Anticommutators of three-fermion operators for the Hubbard model on the infinite square lattice with pendant sites

The number of electrons is free. h is the hopping below for each spin, plus U(n↑ − ½)(n↓ − ½) on each site of one cell. Letters name the sites of a cell, subscripts give the cell's coordinates, and H is the sum of h over all translations. Enclose the ground-state energy per cell, e₀, for
  (a) the hopping (−2a₀₀†a₁₀ − 2a₀₀†a₀₁ − 3a₀₀†b₀₀ + h.c.), with U = 8
  (b) the hopping (−2a₀₀†a₁₀ − 2a₀₀†a₀₁ − 3a₀₀†b₀₀ + h.c.), with U = 16, 8 site by site
  (c) the hopping (−2a₀₀†a₁₀ − 2a₀₀†a₀₁ − 2a₀₀†b₀₀ + h.c.), with U = 16, 8 site by site
  (d) the hopping (−a₀₀†a₁₀ − a₀₀†a₀₁ − 2a₀₀†b₀₀ + h.c.), with U = 32, 16 site by site

Bounds are rounded outwards (lower ones down, upper ones up). Percentages come from the rounded numbers as printed.

(a) For the annihilator χ of one site and spin, let ζ = 2n − 1 for the opposite spin there. Let η be (U/8)ζχ plus each neighbour's annihilator times a share of that bond's hopping. Then η†η + ηη† is the number r², the sum of the squared coefficients. With A = rχ + η and B = rχ − η, A†A + BB† = 2r(r + K), where K is the site's shares of the bonds plus half its interaction. So K ≥ −r. Take, for one translate of each site,
  at a₁₁, η = ζa₁₁ − a₁₀ − a₀₁ − 2b₁₁ − a₂₁ − a₁₂, r² = 1 + 1 + 1 + 4 + 1 + 1 = 9
  at b₀₀, η = ζb₀₀ − a₀₀, r² = 1 + 1 = 2
Each bond's two shares add up to its hopping, so H is the sum of the K over sites and spins, and e₀ ≥ −2(3 + √2) = −6 − 2√2 ≥ −8.8285.

For an upper bound, use a product of dimers, between which hopping has mean 0. A dimer with hopping t and repulsions U and U′ has the ground-state energy −√(4t² + (U + U′)²/16), and a lone electron has −U/4. Take the dimer a₀₀–b₀₀ in every cell. Then e₀ ≤ −√(36 + 16) = −2√13 ≤ −7.2111.

Hence −8.8285 ≤ e₀ ≤ −7.2111, a gap of 50% of the trial energy's depth below the level of separate atoms (at −4).

(b) Take, for one translate of each site,
  at a₁₁, η = 2ζa₁₁ − a₁₀ − a₀₁ − 2b₁₁ − a₂₁ − a₁₂, r² = 4 + 1 + 1 + 4 + 1 + 1 = 12
  at b₀₀, η = ζb₀₀ − a₀₀, r² = 1 + 1 = 2
So e₀ ≥ −2(2√3 + √2) = −2√2 − 4√3 ≥ −9.7567.

Take the dimer a₀₀–b₀₀ in every cell. Then e₀ ≤ −√(36 + 36) = −6√2 ≤ −8.4852.

Hence −9.7567 ≤ e₀ ≤ −8.4852, a gap of 51% of the trial energy's depth below the level of separate atoms (at −6).

(c) Take, for one translate of each site,
  at a₁₁, η = 2ζa₁₁ − a₁₀ − a₀₁ − (3/2)b₁₁ − a₂₁ − a₁₂, r² = 4 + 1 + 1 + 9/4 + 1 + 1 = 41/4
  at b₀₀, η = ζb₀₀ − (1/2)a₀₀, r² = 1 + 1/4 = 5/4
So e₀ ≥ −2(√41/2 + √5/2) = −√5 − √41 ≥ −8.6392.

Take the dimer a₀₀–b₀₀ in every cell. Then e₀ ≤ −√(16 + 36) = −2√13 ≤ −7.2111.

Hence −8.6392 ≤ e₀ ≤ −7.2111, a gap of 118% of the trial energy's depth below the level of separate atoms (at −6).

(d) Take, for one translate of each site,
  at a₁₁, η = 4ζa₁₁ − (1/2)a₁₀ − (1/2)a₀₁ − (3/2)b₁₁ − (1/2)a₂₁ − (1/2)a₁₂, r² = 16 + 1/4 + 1/4 + 9/4 + 1/4 + 1/4 = 77/4
  at b₀₀, η = 2ζb₀₀ − (1/2)a₀₀, r² = 4 + 1/4 = 17/4
So e₀ ≥ −2(√77/2 + √17/2) = −√17 − √77 ≥ −12.8981.

Take the dimer a₀₀–b₀₀ in every cell. Then e₀ ≤ −√(16 + 144) = −4√10 ≤ −12.6491.

Hence −12.8981 ≤ e₀ ≤ −12.6491, a gap of 38% of the trial energy's depth below the level of separate atoms (at −12).